Sums of squares for the gap of a 6-state chain with a matrix-product ground state

On an infinite chain with the states |0⟩, |1⟩, |2⟩, |3⟩, |4⟩, |5⟩, Ω has amplitudes ⋯A(s₁)A(s₂)⋯, where
A(0) = [[1,0,0], [0,−3,0], [0,0,−1]]
A(1) = [[0,0,0], [0,0,0], [1,0,0]]
A(2) = [[0,0,0], [2,0,0], [0,−2,0]]
A(3) = [[3,0,0], [0,−1,0], [0,0,1]]
A(4) = [[0,2,0], [0,0,−2], [0,0,0]]
A(5) = [[0,0,1], [0,0,0], [0,0,0]]
In H = Σhᵢ, each h projects 2 adjacent sites on the kernel of their density matrix in Ω. Bound the bulk gap Δ.

All bounds are rounded outwards (lower ones down, upper ones up). The percentage width comes from the printed bounds.

The entries of A(s₁)A(s₂) give the 2-site states that occur in Ω:
(1,1): |00⟩ + 3|03⟩ + 3|30⟩ + 9|33⟩ + 4|42⟩ + |51⟩
(1,2): 2|04⟩ + 6|34⟩ − 6|40⟩ − 2|43⟩ − 2|52⟩
(1,3): |05⟩ + 3|35⟩ − 4|44⟩ − |50⟩ + |53⟩
(2,1): −6|02⟩ + 2|20⟩ + 6|23⟩ − 2|32⟩ − 2|41⟩
(2,2): 9|00⟩ + 3|03⟩ + 4|24⟩ + 3|30⟩ + |33⟩ + 4|42⟩
(2,3): 6|04⟩ + 2|25⟩ + 2|34⟩ + 2|40⟩ − 2|43⟩
(3,1): −|01⟩ + |10⟩ + 3|13⟩ − 4|22⟩ + |31⟩
(3,2): 2|02⟩ + 2|14⟩ + 6|20⟩ + 2|23⟩ − 2|32⟩
(3,3): |00⟩ − |03⟩ + |15⟩ + 4|24⟩ − |30⟩ + |33⟩
They span 9 of 36 dimensions. Products of length 2 span all 3×3 matrices and 3 sites have exactly 9 zero-energy states. So on any longer stretch those differ only by their end indices, and Ω is the infinite chain's only one. The range of h, split into the parts P that it does not mix, is the orthogonal complement, spanned by these vectors:
P₁: |11⟩; |12⟩; |21⟩; |45⟩; |54⟩; |55⟩
P₂: |03⟩ − |30⟩; |00⟩ + |03⟩ + |30⟩ + |33⟩ − 4|42⟩; |00⟩ − |03⟩ − 4|15⟩ − |30⟩ + |33⟩ − |42⟩; |00⟩ − |03⟩ − |24⟩ − |30⟩ + |33⟩ − 4|51⟩; 2|00⟩ − 2|03⟩ − 2|24⟩ − 3|30⟩ + |33⟩ + |42⟩
P₃: |01⟩ + |10⟩; |01⟩ + |31⟩; |01⟩ − |13⟩ − |22⟩; |01⟩ − |10⟩ + |13⟩ − |31⟩
P₄: |14⟩ + |32⟩ − |41⟩; |02⟩ − |20⟩ + |23⟩ − |32⟩; |02⟩ − |14⟩ + |23⟩ + |32⟩ − |41⟩; |23⟩ + |32⟩ + 2|41⟩
P₅: |25⟩ + |43⟩ − |52⟩; |04⟩ − |34⟩ − |40⟩ + |43⟩; |25⟩ − |34⟩ − |40⟩ − |43⟩ + |52⟩; |34⟩ + |43⟩ + 2|52⟩
P₆: |05⟩ + |50⟩; |05⟩ − |53⟩; |05⟩ + |35⟩ + |44⟩; |05⟩ − |35⟩ − |50⟩ + |53⟩

The transfer map E(X) = ΣA(s)XA(s)ᵀ is [[10,4,1], [4,10,4], [1,4,2]] on X₁₁,X₂₂,X₃₃, [[−6,−4], [−4,2]] on X₁₂,X₂₃ (likewise transposed) and 2 on X₁₃ (likewise transposed). From (x − 2)²(x − 15)(x² + 4x − 28)²(x² − 7x + 2) = 0 its top eigenvalue is λ = 15, with left eigenvector L = diag(7, 8, 3) and right R = diag(7, 8, 3). The next in modulus is −7.66, so the correlation length is 1.49.

One site has density matrix [[634,0,0,330,0,0], [0,21,0,0,0,0], [0,0,320,0,0,0], [330,0,0,514,0,0], [0,0,0,0,320,0], [0,0,0,0,0,21]]/1830. A single mode Σₓe^(ikx)(Oₓ − ⟨O⟩)Ω is orthogonal to Ω, so Δ is at most its energy f/S, where f and S are the Fourier sums over all x of ⟨O₀†HOₓ⟩ and of the connected Cₓ = ⟨O₀†Oₓ⟩. Cₓ and S come from unrounded values. The 9 best distinct bounds from the |s⟩⟨t|, with k the best multiple of π/2 or π/3 for each O:
O | ⟨O⟩ | C₀, C₁, C₂ | f | k | S | Δ ≤
|0⟩⟨0| | 317/915 | 0.226, 0.0709, 0.0212 | 0.208 + 0.0613 cos k | 0 | 0.444 | 0.607
|0⟩⟨2| | 0 | 32/183, −64/4575, 0.0328 | 0.14121 + 0.015695 cos k | π | 39632/125355 | 0.398
|0⟩⟨3| | 11/61 | 0.248, 0.00486, 0.000312 | 0.284 − 0.0563 cos k | 0 | 0.259 | 0.880
|2⟩⟨0| | 0 | 317/915, −64/4575, 0.0328 | 0.26946 − 0.00024147 cos k | π | 0.48774 | 0.553
|2⟩⟨3| | 0 | 257/915, −128/4575, 0.0143 | 0.2886 + 0.07593 cos k | π | 0.3951 | 0.539
|2⟩⟨4| | 0 | 32/183, 0.0373, 0.00497 | 0.172 − 0.0178 cos k | 0 | 0.261 | 0.591
|3⟩⟨1| | 0 | 7/610, 7/3050, 7/22875 | 0.01326 + 0.001268 cos k | 0 | 133/7930 | 0.867
|3⟩⟨2| | 0 | 32/183, −128/4575, 0.0143 | 0.2056 + 0.03106 cos k | π | 0.2891 | 0.604
|3⟩⟨3| | 257/915 | 0.202, 0.0684, 0.0303 | 0.199 − 0.0134 cos k | 0 | 0.448 | 0.415
Optimizing a plane wave of one tensor B that replaces the A's on 1, 2 sites (45, 270 parameters, 0.2 s) gives Δ ≤ 0.131, 0.110 at k = π, 0.

Lower bounds. Let εₘ be the least nonzero level of m consecutive terms with open ends. Terms more than 1 apart commute, so their products are ≥ 0, and ‖h‖ ≤ 1. Squaring the block and adding its translates, as Knabe did, then gives Δ ≥ (mεₘ − 1)/(m − 1), which no length below makes positive. More flexibly, a semidefinite program makes Σᵢⱼhᵢhⱼ/(m − |i − j|) − γΣhᵢ/m + Y⊗1 − 1⊗Y ≥ 0 on the block, where Y acts on the excited states of m − 1 terms, within each class of strings that they connect. Over all translates Y cancels and only distant products are missing, so H² ≥ γH and Δ ≥ γ.
m | largest matrix | εₘ ≥ | unknowns in Y | γ | seconds
2 | 38 | 0.0563 | 61 | fails (≈ −0.34) | 0.09
3 | 196 | 0.0662 | 2678 | 0.0442 | 11

What mattered at m = 3. Each version of that inequality is limited by a worst block state (uncertified), whose products at distance 0, 1, … add up to about the best γ, in units of its energy. With Y = 0 it has 22, 56, 22% of its energy on successive terms, whereas Y forces equal shares.
version | % of its energy in the leading parts of h | products by distance | γ
Y = 0 | P₄: 30, P₅: 30, P₂: 25, P₃: 7, the rest: 8 | 1.000, −1.444, 0.137 | none
no products beyond distance 1 | P₂: 29, P₄: 27, P₅: 27, P₃: 7, the rest: 10 | 1.000, −1.198 | none
full | P₂: 33, P₄: 28, P₅: 28, P₃: 5, the rest: 6 | 1.0000, −1.0864, 0.1307 | 0.0442
The best trial state puts 1, 25, 5, 32, 32, 5% of its energy in P₁, P₂, P₃, P₄, P₅, P₆.

So 0.0442 ≤ Δ ≤ 0.110, a width of 60% of the upper bound. A ring of 5 sites has gap 0.0717 (uncertified).